Three-photon Rabi model: can a converged truncation be trusted?

A doublet (σz = ±1, σ₊ = σ₋† = |↑⟩⟨↓|) couples to an untruncated oscillator a. In units of a's quantum,
H = a†a + 1.5σz + 0.05(a³ + a†³)(σ₊ + σ₋).
Among the states that H connects to |1,↓⟩ (one quantum), the lowest level seems to settle when a few are kept. Is that plateau the sector's ground energy?

Bounds are rounded outwards (lower ones down, upper ones up).

a³σ₊ annihilates |1,↓⟩, and a†³σ₊ and a†³σ₋ alternately generate |1,↓⟩, |4,↑⟩, |7,↓⟩, |10,↑⟩, |13,↓⟩, …. In this chain d(n) = ⟨n|H|n⟩ and β(n) = ⟨n−1|H|n⟩², counting sites from 0.
|6j+1,↓⟩: d(2j) = (6j+1) − 1.5 = 6j − 0.5, β(2j) = 0.0025(6j+1)(6j)(6j−1).
|6j+4,↑⟩: d(2j+1) = (6j+4) + 1.5 = 6j + 5.5, β(2j+1) = 0.0025(6j+4)(6j+3)(6j+2).
Thus d = −0.5, 5.5, 5.5, 11.5, 11.5, 17.5, 17.5, 23.5, … and β = 0, 0.06, 0.525, 1.8, 4.29, 8.4, 14.535, 23.1, ….

Cut after sites 1, 2, 3, 4, 6 and 8, the chain gives the upper bounds −0.50998338, −0.51013038, −0.51013419, −0.51013431, −0.51013432 and −0.51013432.

Further along, a flat wave of alternating sign has about this energy:
n | (d(n) + d(n+1))/2 | β(n+1) | β(n+2) | mean d minus both √β
2 | 8.5 | 1.8 | 4.29 | 5.09
4 | 14.5 | 8.4 | 14.535 | 7.79
10 | 32.5 | 89.76 | 116.55 | 12.2
20 | 62.5 | 624.96 | 718.575 | 10.7
40 | 122.5 | 4651.86 | 5000.625 | −16.4
100 | 302.5 | 69544.56 | 71630.775 | −229
200 | 602.5 | 548139.06 | 556361.025 | −884
400 | 1202.5 | 4352478.06 | 4385121.525 | −2978

Far out, d grows as 6j and √β as √0.54·j^(3/2). Put the amplitudes 1, −1, … on the 2 sites from n = 2j, which have one link between them. The energy is (Σd − 2Σ√β)/2:
j | Σd | Σ√β ≥ | energy ≤
10 | 125 | 24.99 | 37.6
50 | 605 | 263.71 | 38.8
100 | 1205 | 740.36 | −137.8
200 | 2405 | 2086.25 | −883.7
1000 | 12005 | 23255.33 | −17252.8
Its leading term is (0 − 2·√0.54/2)j^(3/2) ≈ −0.735j^(3/2), which tends to −∞. So H has no lower bound in this sector, and −0.51013432 is not a ground-state energy.

Longer cuts give −0.51013432 after site 30, −19.42 after site 50 and −185 after site 100.